A ground-state bootstrap for a spin-½ chain with XXZ, ZXX and Z terms

Each site n ∈ ℤ has a spin ½, with Pauli matrices Xₙ, Yₙ, Zₙ, and

H = Σₙ [XₙXₙ₊₁Zₙ₊₂ + ZₙXₙ₊₁Xₙ₊₂ − 2 Zₙ].

Without a trial state, bound ⟨XₙXₙ₊₂⟩ and the energy per site, e, in every translation-invariant ground state.

Bounds are rounded outwards (lower ones down, upper ones up). Widths and percentages come from the printed bounds.

A ground state is stationary and no local operator A can lower its energy, so ⟨[H, A]⟩ = 0 and ⟨A†[H, A]⟩ ≥ 0. Here

[H, Xₙ] = 2i(−2Yₙ + Xₙ₋₂Xₙ₋₁Yₙ + YₙXₙ₊₁Xₙ₊₂),
[H, Yₙ] = 2i(2Xₙ − Xₙ₋₂Xₙ₋₁Xₙ + Zₙ₋₂Xₙ₋₁Zₙ + Xₙ₋₁ZₙZₙ₊₁ + Zₙ₋₁ZₙXₙ₊₁ − XₙXₙ₊₁Xₙ₊₂ + ZₙXₙ₊₁Zₙ₊₂),
[H, Zₙ] = 2i(−Zₙ₋₂Xₙ₋₁Yₙ − Xₙ₋₁YₙZₙ₊₁ − Zₙ₋₁YₙXₙ₊₁ − YₙXₙ₊₁Zₙ₊₂).

A semidefinite program over locally translation-invariant density matrices on four spins gives only ⟨XₙXₙ₊₂⟩ ≥ −1. Each line adds one equation, or the real part of one inequality, rescaled and with its strings translated to the origin. It was picked for its gain and brevity, from up to 12 violated ones tried at that step. Its value at the previous optimum and the program's new bound follow. Any last steps that gained almost nothing are left out.
- A = 2X₁ + iY₁: ⟨10Z₁ + 8X₁X₂ − 7X₁X₂Z₃ − 7Z₁X₂X₃⟩ ≥ 8 (was 0.00), and now ⟨XₙXₙ₊₂⟩ ≥ −0.792.
- A = Z₁X₂ + iZ₁Y₂: ⟨2Z₁ + X₁X₂ − X₁X₂Z₃ − 3Z₁X₂X₃ + Z₁X₂X₃Z₄⟩ ≥ 2 (was 1.85), and now ⟨XₙXₙ₊₂⟩ ≥ −0.780.

Starting afresh from ⟨XₙXₙ₊₂⟩ ≤ 1:
- A = Z₁X₂ + iZ₁Y₂: ⟨2Z₁ + X₁X₂ − X₁X₂Z₃ − 3Z₁X₂X₃ + Z₁X₂X₃Z₄⟩ ≥ 2 (was 0.00), and now ⟨XₙXₙ₊₂⟩ ≤ 0.880.
- A = X₁Y₂: ⟨2X₁X₂ − 2Y₁Y₂ + Z₁Z₂ − X₁X₃ + Z₁Z₃ − X₁X₂X₃X₄ + X₁X₂Y₃Y₄ + X₁Z₂X₃Z₄⟩ = 0 (was −1.58), and now ⟨XₙXₙ₊₂⟩ ≤ 0.828.
- A = X₁X₂ + 2iX₁Y₂ − 2Y₁Y₂: ⟨26Z₁ + 8X₁X₂ − 12Z₁Z₂ − 13X₁X₂Z₃ − 9Z₁X₂X₃ − 2X₁X₂Z₄ − 2Z₁X₃X₄ + 2X₁X₂Z₃Z₄ + 4Z₁X₂X₃Z₄ + 4Z₁Z₂X₃X₄⟩ ≥ 12 (was 8.56), and now ⟨XₙXₙ₊₂⟩ ≤ 0.752.
- A = Y₁ − 2iX₁Z₂ + 2Y₁Z₂: ⟨10Z₁ + 4X₁X₂ + 8Z₁Z₂ − 27X₁X₂Z₃ − 4Y₁Y₂Z₃ − 11Z₁X₂X₃ − 4Z₁Y₂Y₃ + 4X₁X₂Z₄ − 4X₁X₂Z₃Z₄ + 4Z₁X₂X₃Z₄⟩ ≥ 16 (was 14.87), and now ⟨XₙXₙ₊₂⟩ ≤ 0.747.

Starting afresh from e ≤ 2.450:
- A = X₁Y₂ + iY₁Y₂: ⟨4Z₁ + X₁X₂ − 2Z₁Z₂ − 3X₁X₂Z₃ − 2Z₁X₂X₃ + Z₁X₂X₃Z₄ + Z₁Z₂X₃X₄⟩ ≥ 2 (was −7.97), and now e ≤ 0.119.
- A = 2X₂ + iY₂ + iZ₁Y₂: ⟨2Z₁ + 3X₁X₂ + 2Z₁Z₂ − 4X₁X₂Z₃ − 5Z₁X₂X₃ + 2Z₁X₃X₄ − Z₁X₂X₃Z₄ − Z₁Z₂X₃X₄⟩ ≥ 4 (was −4.18), and now e ≤ −0.072.
- A = X₁X₂ + iX₁Y₂ − 2Y₁Y₂: ⟨20Z₁ + 4X₁X₂ − 6Z₁Z₂ − 7X₁X₂Z₃ − 6Z₁X₂X₃ − 2X₁X₂Z₄ − 2Z₁X₃X₄ + X₁X₂Z₃Z₄ + 2Z₁X₂X₃Z₄ + 2Z₁Z₂X₃X₄⟩ ≥ 6 (was 2.96), and now e ≤ −0.351.

The state may be averaged over complex conjugation and over the Pauli strings that commute with H, which settles many equations. With the remaining ones that fit the window (for single strings A within it), and the inequalities of all A on k adjacent spins, the bounds are as follows. Widths are those of e, relative to the estimate |e| ≈ 2.40223 from the trial state below.

spins | k | equations | ⟨XₙXₙ₊₂⟩ | e | width / |e| | time
3 | 1 | 0 | −0.857 to 1 | −2.667 to 0.001 | 111% | 0.06 s
4 | 2 | 2 | −0.419 to 0.491 | −2.450 to −1.035 | 59% | 0.08 s
5 | 3 | 10 | −0.009 to 0.123 | −2.404 to −2.345 | 2.5% | 0.5 s
6 | 3 | 46 | 0.041 to 0.081 | −2.40259 to −2.372 | 1.3% | 7 s

A matrix-product state of bond dimension 16 has ⟨XₙXₙ₊₂⟩ = 0.0628 and proves e ≤ −2.40223. On six spins:

conditions | ⟨XₙXₙ₊₂⟩
equations only | −0.709 to 1
equations, k = 1 | −0.214 to 1
equations, k = 2 | −0.099 to 0.274
equations, k = 3 | 0.041 to 0.081
e ≤ −2.40223 only | 0.039 to 0.077
equations, k = 3, e ≤ −2.40223 | 0.056 to 0.067

On six spins positivity alone gives e ≥ −2.40259, and commutators add nothing to these digits. Without a trial state, the best bounds are 0.041 ≤ ⟨XₙXₙ₊₂⟩ ≤ 0.081 and −2.40259 ≤ e ≤ −2.372. They come from the first table's row for six spins. The programs' certificates are not printed.